Frustrating spins 1/2 on a polyhedron of 8 triangles and 2 quadrilaterals

All 8 sites have spin s = 1/2. H = Σ J Sᵢ·Sⱼ over 16 bonds:
J = 1 on 1–2, 1–7, 1–8, 2–4, 3–4, 4–5, 4–7, 5–6, 6–7, 6–8
J = x on 2–3, 2–7, 3–5, 3–8, 5–7, 7–8
As x rises from 0, bound the first point x* at which the ground state's total spin changes.

Bounds are rounded outwards (lower ones down, upper ones up), and the intercepts and slopes of the states' lines are rounded up. Percentages come from the printed bounds.

Write H = A + xB. For x ≤ 0, Lieb–Mattis applies to the sublattices {1,4,6} and {2,3,5,7,8}, of spins 3×1/2 = 3/2 and 5×1/2 = 5/2, so S = 1. Let E be the lowest energy with S = 1, and F that of the other 4 sectors. Certified diagonalization (<0.1 s) gives, at x = 0:
S | multiplets | energy ≥ | slope ⟨B⟩ ≤
0 | 14 | −3.421 | −0.486
1 | 28 | −3.867 | 1.321
2 | 20 | −2.506 | 1.353
3 | 7 | −0.377 | 1.398
4 | 1 | 2.499 | 1.501

Split B into solvable pieces, with S(…) summing spins:
  S(3,7)·S(2,5,8) ≥ −1×(3/2 + 1) = −2.5
So B ≥ −2.5. By Weyl, F ≥ −3.421 − 2.5x while E's state at x = 0 gives E ≤ −3.866 + 1.321x, so x* ≥ 0.445/3.821 ≥ 0.116.

E and F are concave, so they lie above their chords and below their states' lines ⟨A⟩ + x⟨B⟩. The spin holds while one of E's lines is under F's chords, and has changed once one of F's lines is under E's chords. A coarse scan first finds the spin changed at x = 0.5, so start there.
x = 0.5: E ≥ −3.258 with line −3.764 + 1.016x, and F ≥ −3.724 (S = 0) with line −3.361 − 0.725x.
  −3.866 + 1.321x minus F's chord is −0.445 at 0 and 0.5185 at 0.5, so x* ≥ 0.5×0.445/0.9635 ≥ 0.230.
  −3.361 − 0.725x minus E's chord is 0.506 at 0 and −0.4655 at 0.5, so x* ≤ 0.5×0.506/0.9715 ≤ 0.261.
x = 0.25: E ≥ −3.5451 with line −3.8548 + 1.2392x, and F ≥ −3.5573 (S = 0) with line −3.4052 − 0.6079x.
  −3.8548 + 1.2392x minus F's chord is −0.4338 at 0 and 0.0123 at 0.25, so x* ≥ 0.25×0.4338/0.4461 ≥ 0.2431.
  −3.4052 − 0.6079x minus E's chord is 0.4618 at 0 and −0.012075 at 0.25, so x* ≤ 0.25×0.4618/0.473875 ≤ 0.2437.

So 0.2431 ≤ x* ≤ 0.2437. The width is 0.25% of the lower end, and Weyl's bound reached 48% of that end. To first order in x, S = 0 would cross at (−3.421 + 3.867)/(1.321 + 0.486) ≈ 0.247. Classical spins start to cant near 0.225. Further diagonalization finds a ground state with S = 0 at x = 0.245, 0.5, 1 and 1.5; S = 1 at x = 2, 3, 5 and 10.